Counting the bound states of the well r e^(−r) + e^(−3r)

In the continuum in three dimensions, H = −∇² + V(r) (ħ = 1, mass ½), with V(r) = −40(r e^(−r) + e^(−3r)). For E = 0, −4 and −8, limit the number N(ℓ) of levels below E with angular momentum ℓ, and the total Σ(2ℓ + 1)N(ℓ).

Limits and their constants are rounded outwards to the digits shown (lower ones down, upper ones up), before being turned into whole counts. The tables' limits and the percentages come from the printed numbers.

In t = ln r, N(ℓ) counts the levels of −d²/dt² − q below −λ², where λ = ℓ + ½ and q = r²(E − V). At E = 0, q = 40r²(r + e^(−2r))e^(−r), which peaks at r ≈ 3.0. As q ≤ 53.82 ≤ 7.5², only ℓ ≤ 6 can count (Hardy). Each nodal interval needs its own share of ∫q₊^p dt, where q₊ = max(q, 0) (Bargmann for p = 1, otherwise Glaser–Martin–Grosse–Thirring):
∫q₊ dt = 760/9 ≈ 84.444, times 1/2, gives N ≤ 42.23/λ
∫q₊² dt = 83225/27 ≈ 3082.4, times 3/16, gives N ≤ 578.0/λ³
∫q₊⁴ dt ≈ 6198900, times 945/8192, gives N ≤ 715100/λ⁷
∫√q₊ dt ≈ 17.574, times 2/π, gives N ≤ 11.19, as V is monotonic (Calogero–Cohn)
Solvable wells in t, with y ∝ r^b, give both limits. Morse's c + A(2y − y²) has ⌈(√A − √(λ² − c))/|b| − ½⌉ levels. Pöschl and Teller's c + Ay/(1 + y)² has ⌈(√(A + b²/4) − 2√(λ² − c))/b − ½⌉ levels. A negative count means none. Interval arithmetic proves:
(a) Aimed at ℓ = 4, y = (r/3.2)^(3/4) allows q ≥ −48.4 + 97(2y − y²), so N ≥ ⌈12.631 − 4√(λ² + 48.4)/3⌉.
(b) Aimed at ℓ = 0, y = (r/3.5)^(3/2) allows q ≥ −0.17 + 48(2y − y²), so N ≥ ⌈4.118 − 2√(λ² + 0.17)/3⌉.
(c) Aimed at ℓ = 4, y = (r/2.9)^(5/2) allows q ≤ 4.56 + 200y/(1 + y)², so N ≤ ⌈5.179 − 4√(λ² − 4.56)/5⌉ for λ² > 4.56.
(d) Aimed at ℓ = 0, y = (r/2.8)² allows q ≤ 0.07 + 220y/(1 + y)², so N ≤ ⌈6.934 − √(λ² − 0.07)⌉.
The table has the three integral limits that depend on λ, which are to be rounded down, and the lettered ones, which are to be rounded up. Then come the range that all the limits prove, Calogero and Cohn's included, and the true N from a validated node count.
ℓ | p=1 | p=2 | p=4 | (a) | (b) | (c) | (d) | proved | N
0 | 84.5 | 4630 | 91600000 | 3.33 | 3.68 | none | 6.51 | 4–7 | 5
1 | 28.2 | 172 | 41900 | 3.14 | 3.08 | none | 5.46 | 4–6 | 5
2 | 16.9 | 36.992 | 1180 | 2.77 | 2.42 | 4.14 | 4.45 | 3–5 | 4
3 | 12.1 | 13.5 | 112 | 2.24 | 1.76 | 2.97 | 3.45 | 3 | 3
4 | 9.39 | 6.35 | 19.2 | 1.58 | 1.10 | 2.02 | 2.45 | 2–3 | 2
5 | 7.68 | 3.48 | 4.70 | 0.80 | 0.44 | 1.13 | 1.45 | 1–2 | 2
6 | 6.50 | 2.11 | 1.46 | −0.07 | −0.23 | 0.27 | 0.44 | 0–1 | 1
The total, 114, is bracketed by 4 + 12 + 15 + 21 + 18 + 11 = 81 and 7 + 18 + 25 + 21 + 27 + 22 + 13 = 133. For ℓ ≤ 6, Bargmann alone allows 568, and all the integrals 276. Numerically, as λ rises from ½, N drops at λ ≈ 1.6142, 2.9228, 4.2244, 5.5004 and 6.7446. These have Σλ ≈ 21.0064 and Σλ³ ≈ 577.782, which are 50% and 99.96% of their Lieb–Thirring limits, 42.23 and 578.0.

At E = −4, q = −4r² + 40r³e^(−r) + 40r²e^(−3r), which peaks at r ≈ 2.2 and vanishes at 3.58. As q ≤ 28.12 ≤ 5.5², only ℓ ≤ 4 can count. The integrals are about 34.306, 648.34, 354940 and 10.028, so N ≤ 17.16/λ, 121.6/λ³, 40950/λ⁷ and 6.39.
(a) Aimed at ℓ = 0, y = (r/2.2)^(3/2) allows q ≥ −0.28 + 22(2y − y²), so N ≥ ⌈2.626 − 2√(λ² + 0.28)/3⌉.
(b) Aimed at ℓ = 3, y = (r/2)⁴ allows q ≤ 7.65 + 92y/(1 + y)², so N ≤ ⌈1.950 − √(λ² − 7.65)/2⌉ for λ² > 7.65.
(c) Aimed at ℓ = 0, y = (r/1.6)^(5/2) allows q ≤ 0.22 + 144y/(1 + y)², so N ≤ ⌈4.326 − 4√(λ² − 0.22)/5⌉.
ℓ | p=1 | p=2 | p=4 | (a) | (b) | (c) | proved | N
0 | 34.4 | 973 | 5250000 | 2.14 | none | 4.19 | 3–5 | 3
1 | 11.5 | 36.1 | 2400 | 1.56 | none | 3.19 | 2–4 | 2
2 | 6.87 | 7.79 | 67.1 | 0.92 | none | 2.37 | 1–3 | 2
3 | 4.91 | 2.84 | 6.37 | 0.26 | 0.88 | 1.56 | 1 | 1
4 | 3.82 | 1.34 | 1.10 | −0.40 | 0.18 | 0.75 | 0–1 | 1
The total, 35, is bracketed by 3 + 6 + 5 + 7 = 21 and 5 + 12 + 15 + 7 + 9 = 48.

At E = −8, q = 8r²(−1 + 5r e^(−r) + 5e^(−3r)), which peaks at r ≈ 1.7 and vanishes at 2.55. As q ≤ 13.51 ≤ 4.5², only ℓ ≤ 3 can count. The integrals are about 15.932, 141.23, 17495 and 6.8343, so N ≤ 7.966/λ, 26.49/λ³, 2019/λ⁷ and 4.36.
(a) Aimed at ℓ = 2, y = (r/1.6)^(5/4) allows q ≥ −9.13 + 22(2y − y²), so N ≥ ⌈3.252 − 4√(λ² + 9.13)/5⌉.
(b) Aimed at ℓ = 0, y = (r/1.5)^(3/2) allows q ≥ −0.09 + 9.5(2y − y²), so N ≥ ⌈1.554 − 2√(λ² + 0.09)/3⌉.
(c) Aimed at ℓ = 2, y = (r/1.5)⁴ allows q ≤ 3.22 + 48y/(1 + y)², so N ≤ ⌈1.303 − √(λ² − 3.22)/2⌉ for λ² > 3.22.
(d) Aimed at ℓ = 0, y = (r/1.2)^(5/2) allows q ≤ 0.13 + 72y/(1 + y)², so N ≤ ⌈2.931 − 4√(λ² − 0.13)/5⌉.
ℓ | p=1 | p=2 | p=4 | (a) | (b) | (c) | (d) | proved | N
0 | 15.94 | 212 | 259000 | 0.80 | 1.16 | none | 2.66 | 2–3 | 2
1 | 5.32 | 7.85 | 119 | 0.55 | 0.53 | none | 1.77 | 1–2 | 1
2 | 3.19 | 1.70 | 3.31 | 0.11 | −0.13 | 0.44 | 0.96 | 1 | 1
3 | 2.28 | 0.62 | 0.32 | −0.45 | −0.79 | −0.19 | 0.15 | 0 | 0
The total, 10, is bracketed by 2 + 3 + 5 = 10 and 3 + 6 + 5 = 14.